Josephson-coupled rotors on a graph of six sites and seven bonds

Each site has an angle θᵢ of period 2π, with Lᵢ = −i∂/∂θᵢ and θᵢⱼ = θᵢ − θⱼ. Enclose the lowest eigenvalue E₀ of
  (a) H = 3L₁² + L₂² + L₃² + 3L₄² + L₅² + L₆² − 40 cos θ₁₂ − 40 cos θ₁₃ − 40 cos θ₂₄ − 6 cos θ₂₅ − 40 cos θ₃₄ − 6 cos θ₃₅ − 20 cos θ₅₆
  (b) H = 3L₁² + L₂² + L₃² + 3L₄² + L₅² + 3L₆² − 30 cos θ₁₂ − 30 cos θ₁₃ − 30 cos θ₂₄ − 8 cos θ₂₅ − 30 cos θ₃₄ − 8 cos θ₃₅ − 60 cos θ₅₆
  (c) H = L₁² + L₂² + L₃² + L₄² + 2L₅² + L₆² − 40 cos θ₁₂ − 40 cos θ₁₃ − 40 cos θ₂₄ − 30 cos θ₂₅ − 40 cos θ₃₄ − 30 cos θ₃₅ − 40 cos θ₅₆
  (d) H = 2L₁² + L₂² + L₃² + 2L₄² + 2L₅² + L₆² − 6 cos θ₁₂ − 6 cos θ₁₃ − 6 cos θ₂₄ − 60 cos θ₂₅ − 6 cos θ₃₄ − 60 cos θ₃₅ − 60 cos θ₅₆

Bounds are rounded outwards (lower ones down, upper ones up). Percentages come from the rounded numbers as printed.

(a) For positive ψ, the least value of Hψ/ψ is a lower bound (Barta). Take ln ψ = (3/2) cos θ₁₂ + (3/2) cos θ₁₃ + (3/2) cos θ₂₄ + (1/2) cos θ₂₅ + (3/2) cos θ₃₄ + (1/2) cos θ₃₅ + 2 cos θ₅₆. With aᵢⱼ for its coefficients and sᵢ = Σⱼ aᵢⱼ, Lᵢ²ψ/ψ = Σⱼ aᵢⱼ cos θᵢⱼ − (Σⱼ aᵢⱼ sin θᵢⱼ)², and by Cauchy–Schwarz the square is at most sᵢΣⱼ aᵢⱼ sin²θᵢⱼ. The sites have s = 3, 7/2, 7/2, 3, 3, 2. For H = Σ CᵢLᵢ² − Σ Jᵢⱼ cos θᵢⱼ, a bond with cosine c then contributes at least −aᵢⱼ(Cᵢsᵢ + Cⱼsⱼ)(1 − c²) − [Jᵢⱼ − aᵢⱼ(Cᵢ + Cⱼ)]c:
  1–2, 1–3, 2–4, 3–4: −(75/4)(1 − c²) − 34c ≥ −10249/300, at c = 68/75
  2–5, 3–5: −(13/4)(1 − c²) − 5c ≥ −269/52, at c = 10/13
  5–6: −10(1 − c²) − 16c ≥ −82/5, at c = 4/5
Adding the minima, E₀ ≥ −163.3995.

For an upper bound, take cos¹²(θ₁₂/2) cos¹²(θ₁₃/2) cos¹²(θ₂₄/2) cos⁶(θ₂₅/2) cos⁸(θ₅₆/2). These bonds form a tree, so their angles are independent. A power n has ⟨cos θ⟩ = n/(n + 1), and adds n²/(8n − 4) to ⟨L²⟩ at each end. A bond outside the tree has the product of these means along its path, as the sines average to 0. So ⟨H⟩ = 4·(36/23) + 4·(36/23) + 4·(36/23) + 2·(9/11) + 2·(16/15) − 40·(12/13) − 40·(12/13) − 40·(12/13) − 6·(6/7) − 40·(12/13)·(12/13)·(12/13) − 6·(12/13)·(12/13)·(6/7) − 20·(8/9) ≤ −146.9807.

Hence −163.3995 ≤ E₀ ≤ −146.9807, a gap of 36% of the trial energy's height above the classical minimum (192 − 146.9807 = 45.0193).

(b) Take ln ψ = cos θ₁₂ + (3/2) cos θ₁₃ + cos θ₂₄ + (1/2) cos θ₂₅ + (3/2) cos θ₃₄ + (1/2) cos θ₃₅ + (5/2) cos θ₅₆. The sites have s = 5/2, 5/2, 7/2, 5/2, 7/2, 5/2. The bonds give
  1–2, 2–4: −10(1 − c²) − 26c ≥ −26, at c = 1
  1–3, 3–4: −(33/2)(1 − c²) − 24c ≥ −555/22, at c = 8/11
  2–5: −3(1 − c²) − 7c ≥ −7, at c = 1
  3–5: −(7/2)(1 − c²) − 7c ≥ −7, at c = 1
  5–6: −(55/2)(1 − c²) − 50c ≥ −1105/22, at c = 10/11
Adding the minima, E₀ ≥ −3667/22 ≥ −166.6819.

For an upper bound, take cos¹⁰(θ₁₂/2) cos¹⁰(θ₁₃/2) cos¹⁰(θ₂₄/2) cos⁶(θ₂₅/2) cos¹⁰(θ₅₆/2). So ⟨H⟩ = 4·(25/19) + 4·(25/19) + 4·(25/19) + 2·(9/11) + 4·(25/19) − 30·(10/11) − 30·(10/11) − 30·(10/11) − 8·(6/7) − 30·(10/11)·(10/11)·(10/11) − 8·(10/11)·(10/11)·(6/7) − 60·(10/11) ≤ −148.7382.

Hence −166.6819 ≤ E₀ ≤ −148.7382, a gap of 38% of the trial energy's height above the classical minimum (196 − 148.7382 = 47.2618).

(c) Take ln ψ = 2 cos θ₁₂ + 2 cos θ₁₃ + 2 cos θ₂₄ + cos θ₂₅ + 2 cos θ₃₄ + cos θ₃₅ + 2 cos θ₅₆. The sites have s = 4, 5, 5, 4, 4, 2. The bonds give
  1–2, 1–3, 2–4, 3–4: −18(1 − c²) − 36c ≥ −36, at c = 1
  2–5, 3–5: −13(1 − c²) − 27c ≥ −27, at c = 1
  5–6: −20(1 − c²) − 34c ≥ −689/20, at c = 17/20
Adding the minima, E₀ ≥ −232.45.

For an upper bound, take cos²⁰(θ₁₂/2) cos²⁰(θ₁₃/2) cos¹⁶(θ₂₄/2) cos¹²(θ₂₅/2) cos¹⁰(θ₅₆/2). So ⟨H⟩ = 2·(100/39) + 2·(100/39) + 2·(64/31) + 3·(36/23) + 3·(25/19) − 40·(20/21) − 40·(20/21) − 40·(16/17) − 30·(12/13) − 40·(20/21)·(20/21)·(16/17) − 30·(20/21)·(20/21)·(12/13) − 40·(10/11) ≤ −214.1297.

Hence −232.45 ≤ E₀ ≤ −214.1297, a gap of 40% of the trial energy's height above the classical minimum (260 − 214.1297 = 45.8703).

(d) Take ln ψ = (1/2) cos θ₁₂ + (1/2) cos θ₁₃ + (1/2) cos θ₂₄ + 2 cos θ₂₅ + (1/2) cos θ₃₄ + 2 cos θ₃₅ + 2 cos θ₅₆. The sites have s = 1, 3, 3, 1, 6, 2. The bonds give
  1–2, 1–3, 2–4, 3–4: −(5/2)(1 − c²) − (9/2)c ≥ −181/40, at c = 9/10
  2–5, 3–5: −30(1 − c²) − 54c ≥ −543/10, at c = 9/10
  5–6: −28(1 − c²) − 54c ≥ −1513/28, at c = 27/28
Adding the minima, E₀ ≥ −180.7358.

For an upper bound, take cos⁴(θ₁₂/2) cos⁴(θ₂₄/2) cos¹²(θ₂₅/2) cos¹²(θ₃₅/2) cos¹²(θ₅₆/2). So ⟨H⟩ = 3·(4/7) + 3·(4/7) + 3·(36/23) + 3·(36/23) + 3·(36/23) − 6·(4/5) − 6·(4/5)·(12/13)·(12/13) − 6·(4/5) − 60·(12/13) − 6·(12/13)·(12/13)·(4/5) − 60·(12/13) − 60·(12/13) ≤ −166.4181.

Hence −180.7358 ≤ E₀ ≤ −166.4181, a gap of 38% of the trial energy's height above the classical minimum (204 − 166.4181 = 37.5819).